Handy–Bessis bounds for the well 0.5x⁸ + 5x⁶ + 0.5x⁴ + x²

A particle on the whole line has H = ½p² + V, with V = 0.5x⁸ + 5x⁶ + 0.5x⁴ + x² and ħ = m = 1. Bound the lowest level, E₀.

Bounds, including derived ones, are rounded outwards (lower ones down, upper ones up). Widths come from the printed numbers.

The lowest state has no node, so μₜ = ∫xᵗψ dx are the moments of a positive measure. For a test function h, (H − E)h = R with
  R = −0.5h″ + (0.5x⁸ + 5x⁶ + 0.5x⁴ + x² − E)h.
At E = E₀, ∫Rψ dx = 0. Taking h = xᵗ for even t gives
  0.5μₜ₊₈ + 5μₜ₊₆ + 0.5μₜ₊₄ + μₜ₊₂ − Eμₜ − 0.5t(t − 1)μₜ₋₂ = 0
With μ₀ = 1, in terms of E, μ₂, μ₄ and μ₆,
  μ₈ = 2E − 2μ₂ − μ₄ − 10μ₆
  μ₁₀ = 2 − 20E + 20μ₂ + 2Eμ₂ + 8μ₄ + 99μ₆
  μ₁₂ = −20 + 198E − 186μ₂ − 20Eμ₂ − 79μ₄ + 2Eμ₄ − 982μ₆
  μ₁₄ = 198 − 1964E + 1844μ₂ + 198Eμ₂ + 814μ₄ − 20Eμ₄ + 9741μ₆ + 2Eμ₆
  μ₁₆ = −1964 + 19482E + 4E² − 18294μ₂ − 1968Eμ₂ − 8077μ₄ + 196Eμ₄ − 96570μ₆ − 40Eμ₆

Their Hankel matrix must be positive. For instance,
  μ₄μ₈ − μ₆² = 2Eμ₄ − 2μ₂μ₄ − μ₄² − 10μ₄μ₆ − μ₆² ≥ 0
  μ₆μ₁₀ − μ₈² = −4E² + 8Eμ₂ + 4Eμ₄ + 2μ₆ + 20Eμ₆ − 4μ₂² − 4μ₂μ₄ − 20μ₂μ₆ + 2Eμ₂μ₆ − μ₄² − 12μ₄μ₆ − μ₆² ≥ 0
Where that fails, some h has R > 0, which the integral above forbids at E₀. At E = 1.13,
  h = x⁴ − 3x² + 2.6
  h″ = 12x² − 6
  R = 0.5x¹² + 3.5x¹⁰ − 13.2x⁸ + 12.5x⁶ − 2.83x⁴ − 0.01x² + 0.062
R is positive, with minimum 0.027 at x ≈ ±0.458. As h > 0 too, the local energy E + R/h exceeds E, and E₀ > 1.13 (Barta).
At E = 1.4,
  h = x⁶ − 7x⁴ + 17x² − 12.3
  h″ = 30x⁴ − 84x² + 34
  R = 0.5x¹⁴ + 1.5x¹² − 26x¹⁰ + 76.35x⁸ − 61.4x⁶ + 5.65x⁴ + 5.9x² + 0.22
R is positive, with minimum 0.22 at x = 0. Here h changes sign at x ≈ ±1.12. Kept only where h < 0, so that hR < 0, the test function is a trial state of energy below E, so E₀ < 1.4.
The table has the best bounds found as more moments are used, each with an exactly checked h. Diagonalization guides the search for E. The interval's width is relative to the first excitation energy, E₁ − E₀ ≈ 3.20.

moments up to | largest parity block | E₀ | width | seconds
x⁸ | 3 | ≥ −0.1 | — | 0.03
x¹⁰ | 3 | ≥ −0.1 | — | 0.03
x¹² | 4 | ≥ 1.15 | — | 0.04
x¹⁴ | 4 | [1.15, 1.35] | 0.063 | 0.05
x¹⁶ | 5 | [1.15, 1.257] | 0.033 | 0.03
x²⁰ | 6 | [1.223, 1.256] | 0.010 | 0.05
x²⁴ | 7 | [1.2323, 1.2345] | 6.9×10⁻⁴ | 0.06
x²⁸ | 8 | [1.23308, 1.23344] | 1.1×10⁻⁴ | 0.07
x³² | 9 | [1.233367, 1.23344] | 2.3×10⁻⁵ | 0.08
x⁴⁰ | 11 | [1.23337827, 1.23337888] | 1.9×10⁻⁷ | 0.1

Any positive factor may multiply both the measure and the test function, which changes the recursion. With moments up to x¹⁴, and factors scaled to the diagonalized state's size:

factor | E₀ | width
exp(−0.7x²) | [1.197, 1.45] | 0.079
exp(−2x²) | [1.08, 1.260] | 0.056
exp(−4x²) | [1.208, 1.56] | 0.11
exp(−x⁴) | [0.94, 1.36] | 0.13
exp(−2x⁴) | ≤ 1.55 | —
exp(−5x⁴) | ≤ 1.9 | —

With the factor exp(−2x²),
  R = −0.5h″ + 4xh′ + (0.5x⁸ + 5x⁶ + 0.5x⁴ − 7x² + 2 − E)h
  0.5μₜ₊₈ + 5μₜ₊₆ + 0.5μₜ₊₄ − 7μₜ₊₂ + [2(2t + 1) − E]μₜ − 0.5t(t − 1)μₜ₋₂ = 0
At E = 1.2,
  h = x⁸ − 3.5x⁶ + 0.3x⁴ + 5x² + 6.33
  h′ = 8x⁷ − 21x⁵ + 1.2x³ + 10x
  h″ = 56x⁶ − 105x⁴ + 3.6x² + 10
  R = 0.5x¹⁶ + 3.25x¹⁴ − 16.85x¹² − 4.75x¹⁰ + 85.615x⁸ − 82.75x⁶ + 25.705x⁴ − 2.11x² + 0.064
R is positive, with minimum 0.013 at x ≈ ±0.233. Also h > 0, so E₀ > 1.2.
At E = 1.27,
  h = x⁶ + 0.2x⁴ − 1.6x² − 2.16
  h′ = 6x⁵ + 0.8x³ − 3.2x
  h″ = 30x⁴ + 2.4x² − 3.2
  R = 0.5x¹⁴ + 5.1x¹² + 0.7x¹⁰ − 15.98x⁸ + 11.73x⁶ − 1.534x⁴ − 0.048x² + 0.0232
R is positive, with minimum 0.012 at x ≈ ±0.356. Here h changes sign at x ≈ ±1.27, so E₀ < 1.27.

moments up to | E₀ with this factor | width | seconds
x⁸ | ≥ −0.9 | — | 0.03
x¹⁰ | [1.08, 2.5] | 0.44 | 0.04
x¹² | [1.08, 1.42] | 0.11 | 0.04
x¹⁴ | [1.08, 1.260] | 0.056 | 0.04
x¹⁶ | [1.211, 1.260] | 0.015 | 0.04
x²⁰ | [1.2296, 1.2354] | 0.0018 | 0.06
x²⁴ | [1.23322, 1.2340] | 2.4×10⁻⁴ | 0.07
x²⁸ | [1.23329, 1.233390] | 3.1×10⁻⁵ | 0.08
x³² | [1.2333774, 1.233389] | 3.6×10⁻⁶ | 0.1
x⁴⁰ | [1.23337857, 1.23337872] | 4.7×10⁻⁸ | 0.2

Perturbation theory about the oscillator 8x², whose lowest state is exp(−2x²), multiplies that state by 1 + h₁ + h₂ + …, with
  h₁ = (5671x² − 1996x⁴ − 1856x⁶ − 128x⁸)/8192
  h₂ = (1159224780x² + 2671241475x⁴ − 1861915720x⁶ − 642215280x⁸ + 1082441472x¹⁰ + 468966400x¹² + 51855360x¹⁴ + 1720320x¹⁶)/14092861440
Its partial sums, of the terms as rounded, compare with the best bounds on E₀ as follows.

order | energy term | sum | (sum − nearer bound)/(E₁ − E₀)
0 and 1 | 10713/8192 ≈ 1.30774 | 1.30774 | 0.023
2 | ≈ −0.08226 | 1.22548 | −0.0025
3 | ≈ 0.07068 | 1.29616 | 0.020
4 | ≈ −0.49332 | 0.80284 | −0.13
5 | ≈ 5.01341 | 5.81625 | 1.4
6 | ≈ −76.76517 | −70.94892 | −23

Let E* be the lowest level for odd states. With test functions x exp(−2x²) h,
  R = −0.5h″ + (4x − x⁻¹)h′ + (0.5x⁸ + 5x⁶ + 0.5x⁴ − 7x² + 6 − E)h
  0.5μₜ₊₈ + 5μₜ₊₆ + 0.5μₜ₊₄ − 7μₜ₊₂ + [2(2t + 3) − E]μₜ − 0.5t(t + 1)μₜ₋₂ = 0
  μ₈ = −12 + 2E + 14μ₂ − μ₄ − 10μ₆
  μ₁₀ = 126 − 20E − 168μ₂ + 2Eμ₂ + 24μ₄ + 99μ₆
  μ₁₂ = −1248 + 198E + 1686μ₂ − 20Eμ₂ − 283μ₄ + 2Eμ₄ − 966μ₆
At E = 4.4,
  h = x⁸ − 2.8x⁶ − 0.4x⁴ + 2.53x² + 5.1
  h′ = 8x⁷ − 16.8x⁵ − 1.6x³ + 5.06x
  h″ = 56x⁶ − 84x⁴ − 4.8x² + 5.06
  R = 0.5x¹⁶ + 3.6x¹⁴ − 13.7x¹² − 9.135x¹⁰ + 68.2x⁸ − 78.115x⁶ + 36.6x⁴ − 7.412x² + 0.57
R is positive, with minimum 0.024 at x ≈ ±0.770. Also h > 0, so E* > 4.4.
At E = 4.7,
  h = x⁶ + 10x⁴ − 10x² − 17
  h′ = 6x⁵ + 40x³ − 20x
  h″ = 30x⁴ + 120x² − 20
  R = 0.5x¹⁴ + 10x¹² + 45.5x¹⁰ − 60.5x⁸ − 134.7x⁶ + 213.5x⁴ − 74x² + 7.9
R is positive, with minimum 0.40 at x ≈ ±0.477. Here h changes sign at x ≈ ±1.31, so E* < 4.7.
Moments up to x⁴⁰ put E* in [4.43480267, 4.43480303], and E* − E₀ in [3.20142395, 3.20142446].